Hydrogen in a spherical cavity: local-energy bounds

In atomic units, H = −½∇² − 1/r acts in the 3D continuum region r < 5, with ψ = 0 at r = 5. Bound E, the lowest level with ℓ = 1, from both sides. Levels are counted within that sector.

Bounds, including intermediate ones, are rounded outwards (lower ones down, upper ones up). Gaps and shortfalls come from the printed numbers.

Removing the wall at r = 5 lowers every level, to the Coulomb level n = 1 + 1 = 2, so E ≥ −1²/(2·2²) = −0.1250. A share 0.56 of the kinetic energy holds −1/r above its level n = 2, −0.125/0.56. The other 0.44 sees the empty cavity, whose lowest level exceeds 0.4038, so E ≥ 0.44·0.4038 − 0.125/0.56 ≥ −0.04555. The tangent 1/r ≤ (27/32)/r² + 8/27 turns the empty cavity's Bessel order 3/2 into 3/4. That function's first positive zero exceeds 3.491, so E ≥ 3.491²/50 − 8/27 ≥ −0.05256.

Put r = 5x and write the radial function as r f(x). On 0 < x < 1,
  Hf = [−x f″ − 4f′ − 10f]/(50x).
The boundary condition is f(1) = 0. If f > 0 inside, E lies between the extremes of the local energy e = Hf/f (Barta). For e to stay finite, f needs f′(0) = −(5/2)f(0) (the cusp) and f″(1) = −4f′(1).

For f = a₀ + a₁x + a₂x² + a₃x³ that means 5a₀ + 2a₁ = 0, a₀ + a₁ + a₂ + a₃ = 0 and 2a₁ + 5a₂ + 9a₃ = 0, so f = 8 − 20x + 17x² − 5x³ = (1 − x)(8 − 12x + 5x²). Then e = (3 − 5x)/(40 − 60x + 25x²), which is least at x = 1 and greatest at x = 0, so −0.4 ≤ E ≤ 0.075.

Degree 6 allows:
  f = (1 − x)(588 − 882x + 565x² − 205x³ + 45x⁴ − 5x⁵) = 588 − 1470x + 1447x² − 770x³ + 250x⁴ − 50x⁵ + 5x⁶,
  f′ = −1470 + 2894x − 2310x² + 1000x³ − 250x⁴ + 30x⁵,
  f″ = 2894 − 4620x + 3000x² − 1000x³ + 150x⁴,
  50x·Hf = 230x − 610x² + 700x³ − 500x⁴ + 230x⁵ − 50x⁶,
  e = (23 − 38x + 32x² − 18x³ + 5x⁴)/(2940 − 4410x + 2825x² − 1025x³ + 225x⁴ − 25x⁵).
Expand both polynomials in x^j(1 − x)^(5 − j):
j | numerator | denominator | ratio
0 | 23 | 2940 | 0.007823
1 | 77 | 10290 | 0.007483
2 | 110 | 14585 | 0.007542
3 | 80 | 10390 | 0.007700
4 | 28 | 3710 | 0.007547
5 | 4 | 530 | 0.007547
The denominators are positive, so f has no other zero and e is a weighted mean of the ratios. Rows 1 and 0, rounded outwards, prove 0.007482 ≤ E ≤ 0.007824.

Degree 8 does better:
  f = (1 − x)(12824 − 19236x + 12337x² − 4527x³ + 1067x⁴ − 170x⁵ + 18x⁶ − x⁷) = 12824 − 32060x + 31573x² − 16864x³ + 5594x⁴ − 1237x⁵ + 188x⁶ − 19x⁷ + x⁸,
  f′ = −32060 + 63146x − 50592x² + 22376x³ − 6185x⁴ + 1128x⁵ − 133x⁶ + 8x⁷,
  f″ = 63146 − 101184x + 67128x² − 24740x³ + 5640x⁴ − 798x⁵ + 56x⁶,
  50x·Hf = 4870x − 12178x² + 12008x³ − 6460x⁴ + 2218x⁵ − 550x⁶ + 102x⁷ − 10x⁸,
  e = (2435 − 3654x + 2350x² − 880x³ + 229x⁴ − 46x⁵ + 5x⁶)/(320600 − 480900x + 308425x² − 113175x³ + 26675x⁴ − 4250x⁵ + 450x⁶ − 25x⁷).
Expand both polynomials in x^j(1 − x)^(7 − j):
j | numerator | denominator | ratio
0 | 2435 | 320600 | 0.00759513
1 | 13391 | 1763300 | 0.00759428
2 | 31561 | 4155625 | 0.00759477
3 | 41285 | 5436450 | 0.00759411
4 | 32354 | 4261225 | 0.00759265
5 | 15186 | 2000075 | 0.00759272
6 | 3951 | 520200 | 0.00759516
7 | 439 | 57800 | 0.00759516
Rows 4 and 6 prove 0.00759265 ≤ E ≤ 0.00759516. Subdivision sharpens that to 0.00759354 ≤ E ≤ 0.00759516, with e least near x = 0.66.

The next level in the sector is Δ ≈ 0.700 higher. Polynomials fitted to flatten e about a numerical solution's energy, checked exactly, give:
degree | lower | upper | gap/Δ | seconds
5 | 0.0068 | 0.0085 | 0.0024 | 0.007
7 | 0.0075931 | 0.0075947 | 2.3e-6 | 0.009
9 | 0.00759392039 | 0.00759392055 | 2.3e-10 | 0.01

At E ≈ 0.007594 the eigenfunction's series begins 1 − 2.5x + 2.46x² − 1.32x³ + 0.436x⁴ − 0.0966x⁵, and f/12824 begins 1 − 2.5x + 2.46x² − 1.32x³ + 0.436x⁴ − 0.0965x⁵. The printed f of degree 8 has ⟨r⟩ ≈ 2.652, against 2.652 for the eigenfunction (both uncertified). Its bounds are 2.3e-6 Δ apart, while its mean energy agrees with E to 1e-8 Δ. The comparison bounds fall short of the best upper bound by 0.19 Δ (free atom), 0.076 Δ (shared kinetic energy) and 0.086 Δ (inverse-square tangent).

Local-energy bounds on the same level as the outer wall moves:
outer wall's r | lower | upper
3.5 | 0.27119 | 0.27120
4.5 | 0.06186 | 0.06187
5 | 0.00759 | 0.00760
6.5 | −0.07409 | −0.07408
The level crosses zero between r = 5 and 6.5.